Be₂⁷⁺ at a bond length of 10, lowest δg state: finding a lower bound with a short, complete proof

An electron moves around two fixed nuclei on the z axis: A, of charge 4, at z = −5, and B, of charge 4, at z = 5. Its distances are a from A and b from B. E is the lowest level with angular momentum 2 about the z axis. In atomic units, without the constant Coulomb energy between A and B,
  H = −∇²/2 + V, with V = −4/a − 4/b.
A large variational calculation gives a computed E, which guides the searches but is not used in the proofs. The task is to prove a lower bound without a basis set, and to find an upper bound.

Use the prolate spheroidal coordinates λ = (a + b)/10 and μ = (a − b)/10, and let p = λ² − μ², so that λ ≥ 1, −1 ≤ μ ≤ 1 and V = −8λ/(5p). The lowest state is unique and has no nodes beyond those that its symmetry forces, so it is χ times a function of λ and μ that is even in μ, where χ = (x + iy)². As ∇²χ = 0, ∇²(χf) = χΔf, where Δf = ∇²f + 2∇χ·∇f/χ. Then
  |∇λ|² = (λ² − 1)/(25p), |∇μ|² = (1 − μ²)/(25p), ∇λ·∇μ = 0, Δλ = 6λ/(25p), Δμ = −6μ/(25p).

The local energy of φ = χ exp(−S) is
  W = Hφ/φ = V + ΔS/2 − |∇S|²/2.
For any state ψ of this form, integration by parts gives ⟨ψ|H − W|ψ⟩ = ∫|∇ψ − ψ∇φ/φ|²/2 ≥ 0, so E ≥ inf W (Barta's inequality). Here S must be finite inside the region. It may have cusps, but no kink across a surface, which would add a delta function to W. To be checked by hand, the proof must be short, so allow at most 20 terms in the numerator of W minus a constant, as one fraction in λ and μ. Limits are for ε → 0⁺. Proved bounds are rounded outwards, the window comes from the printed bounds, and its percentage is rounded up.

A beam search adds simple terms to S one at a time, within that limit, with constants sized from the variational calculation. At each step it keeps up to three forms of S, judged by their gap to the computed E and the length of the numerator, and in all it tries about 110. The steps below retrace the start of the winning form, and show in hindsight that all but the last fall short of the final bound. Each new term is compared with others that are picked afterwards, from those that do clearly worse, or from the best few of those that are too long for the search.

Start with S = αλ, for which
  W = −α²(λ² − 1)/(50p) + (3α − 40)λ/(25p).
A search over simple configurations finds one that bounds inf W from above.
  At λ = 1.2, μ = 1 (on the axis, 1.0 from B), W is W₁ = −α²/50 + 18α/55 − 48/11.
So inf W ≤ W₁ = −366/121 − (11α − 90)²/6050. Whatever the coefficients, that is at most −3.

Some candidates for a term βf, with all the coefficients optimized (computed):
  f | terms in the numerator | best β | inf W
  μ² | 5 | −3.7 | −1.35
  μ⁴/λ² | 12 | −3.6 | −1.52
Another candidate within the limit, ln(1 + μ²), does better at this step. But the winning form has f = μ², for which Δf = 2(1 − 7μ²)/(25p), so that S = αλ + βμ² and
  W = β(1 − μ²)/(25p) − α²(λ² − 1)/(50p) + (3α − 40)λ/(25p) − 6βμ²/(25p) − 2β²μ²(1 − μ²)/(25p).
A search over simple configurations finds a few that bound inf W from above.
  At λ = 1.3, μ = 0.75 (2.8 from B), W is W₁ = −138α²/11275 − 63β²/3608 + 312α/2255 − 47β/451 − 832/451.
  At λ = 1.2, μ = 0.75 (2.3 from B), W is W₂ = −88α²/8775 − 7β²/312 + 32α/195 − 47β/351 − 256/117.
  At λ = 1.4, μ = 1 (on the axis, 2.0 from B), W is W₃ = −α²/50 + 7α/40 − β/4 − 7/3.
So inf W ≤ 3W₁/10 + 2W₂/3 + W₃/30 = −523541α²/47490300 − 85253β²/4221360 + 3308339α/21106800 − 2447953β/18996120 − 3308339/1583010, which is concave. Whatever the coefficients, that is at most −1.327.

Some candidates for a term γf, with all the coefficients optimized (computed):
  f | terms in the numerator | best γ | inf W
  ln(1 + λ + μ) + ln(1 + λ − μ) | 21 | −0.74 | −1.339
  ln(0.3 + μ²) | 11 | −2.3 | −1.292
  ln(2 − μ²) | 11 | −2.4 | −1.321
The winning form has f = ln(0.3 + μ²), for which Δf = (2(1 − 7μ²)/(0.3 + μ²) + 4(μ⁴ − μ²)/(0.3 + μ²)²)/(25p), so that S = αλ + βμ² + γ ln(0.3 + μ²).
The winning form has one more term, ln(1 + λ), which raises inf W to about −1.2869 (computed). But no short proof is found beyond this step, so stop here.
This step's optimum has α ≈ 7.02, β ≈ −1.49 and γ ≈ −2.27. To leave room to round the coefficients, aim for E ≥ −1.293. No short proof of that is found, so settle for E ≥ −1.295. The best bound proved along the way is E ≥ −1.288, with S = 8λ − 3μ²/2 − 9 ln(0.3 + μ²)/4 − 13 ln(1 + λ)/6, but its proof is not short enough to check by hand.

Round the coefficients to fractions one at a time, optimizing the rest again. Repeat with larger denominators, and keep the shortest proof found. With S = 7λ − 3μ²/2 − 34 ln(0.3 + μ²)/15,
  p(V + 1.295) = 259λ²/200 − 8λ/5 − 259μ²/200
  pΔS/2 = 21λ/25 − 3(1 − μ²)/50 + 9μ²/25 − 34(1 − μ²)/(375(0.3 + μ²)) + 68μ²/(125(0.3 + μ²)) + 68μ²(1 − μ²)/(375(0.3 + μ²)²)
  p|∇S|²/2 = 49(λ² − 1)/50 + (1 − μ²)(−3μ − 68μ/(15(0.3 + μ²)))²/50
The variables separate, as p(W + 1.295) = F + G with
  F = 49/50 − 19λ/25 + 63λ²/200
  G = −3/50 − 7μ²/8 − 34/(375(0.3 + μ²)) + 238μ²/(375(0.3 + μ²)) + 68μ²/(375(0.3 + μ²)²) − 68μ⁴/(375(0.3 + μ²)²) − (1 − μ²)(−3μ − 68μ/(15(0.3 + μ²)))²/50
Numerically, F is lowest near λ = 1.21, at 0.5216, and G near μ = 0.87, at −0.5192. As p > 0, it is enough to prove F ≥ 0.52 and G ≥ −0.52.
Clearing the denominators of F,
  N = 200(F − 0.52) = 92 − 152λ + 63λ²
Put λ = 1 + v, with v ≥ 0. Then
  N = 3 − 26v + 63v²
    Its terms come closest to cancelling near v = 0.22, so try simple squares, including some that are small there, and choose among them by linear programming:
    = 3(2 − 9v)²/4 + v + 9v²/4
Clearing the denominators of G,
  M = 1800(0.52 + G)(3 + 10μ²)² = 2556 − 20179μ² + 58816μ⁴ − 72540μ⁶ + 32400μ⁸
Using the symmetry, take 0 ≤ μ ≤ 1. Then rounding each coefficient down gives M ≥ 50R, where
  R = 51 − 404μ² + 1176μ⁴ − 1452μ⁶ + 648μ⁸
    Its terms come closest to cancelling near μ² = 0.76, so try simple squares, including some that are small there, and choose among them by linear programming:
    = (6 − 23μ² + 20μ⁴)² + 9(2 − 9μ² + 9μ⁴)²/4 + 6(1 − 3μ²)²(1 − μ²)² + 47μ⁴(1 − μ²)²/4 + μ²
In the final forms, every term is a product of squares and of factors that are nonnegative in the allowed ranges, so W ≥ −1.295 everywhere, and E ≥ −1.295.

For an upper bound, try ψ = χP exp(−S), with S = αλ and P a polynomial. With the parameters optimized (computed), a constant polynomial gives −1.0550. Add up to three more terms, one at a time, for as long as each closes at least 5% of the gap to the computed E and leaves the working short.
For the first of them, seven candidates are tried. The best, and a few of those that do clearly worse, would give:
  λμ²: −1.2043
  μ⁴: −1.2734
  λ²μ²: −1.2042
  μ²: −1.2042
  λ: −1.0551
Keep μ⁴.
The other six are tried for the next term, and are listed in the same way:
  λ³: −1.2734
  λ: −1.2734
  μ²: −1.2740
Keep μ².
The other five are tried for the next term. The best, λ²μ², would give −1.2740, which gains too little, so it is not kept.

Take S = 7λ and P = 1 + 61μ⁴ − 3μ². By the variational principle E ≤ ⟨WP² + |∇P|²/2⟩/⟨P²⟩, where ⟨X⟩ is the mean of X with weight |χ|² exp(−2S). Here
  W = V + ΔS/2 − |∇S|²/2 = (49 − 38λ − 49λ²)/(50p)
  P² = 1 − 6μ² + 131μ⁴ − 366μ⁶ + 3721μ⁸
  |∇P|²/2 = 2(9μ² − 741μ⁴ + 15616μ⁶ − 14884μ⁸)/(25p)
The volume element times |χ|² is proportional to (1 − μ²)²(λ² − 1)²(λ² − μ²), with μ from 0 to 1 and λ from 1 to ∞. Every integrand is then a polynomial times exp(−kλ), and the integrals Aₙ of λⁿ exp(−kλ) obey Aₙ = A₀ + nAₙ₋₁/k.
With the exact means, ⟨P²⟩ ≈ 28.4765 and ⟨WP² + |∇P|²/2⟩ ≈ −36.2749, which proves E ≤ −1.2738.

Together, −1.295 ≤ E ≤ −1.2738, a window of 0.0212. The continuum for this symmetry starts at 0, so the state is bound, and the window is at most 1.7% of its binding energy.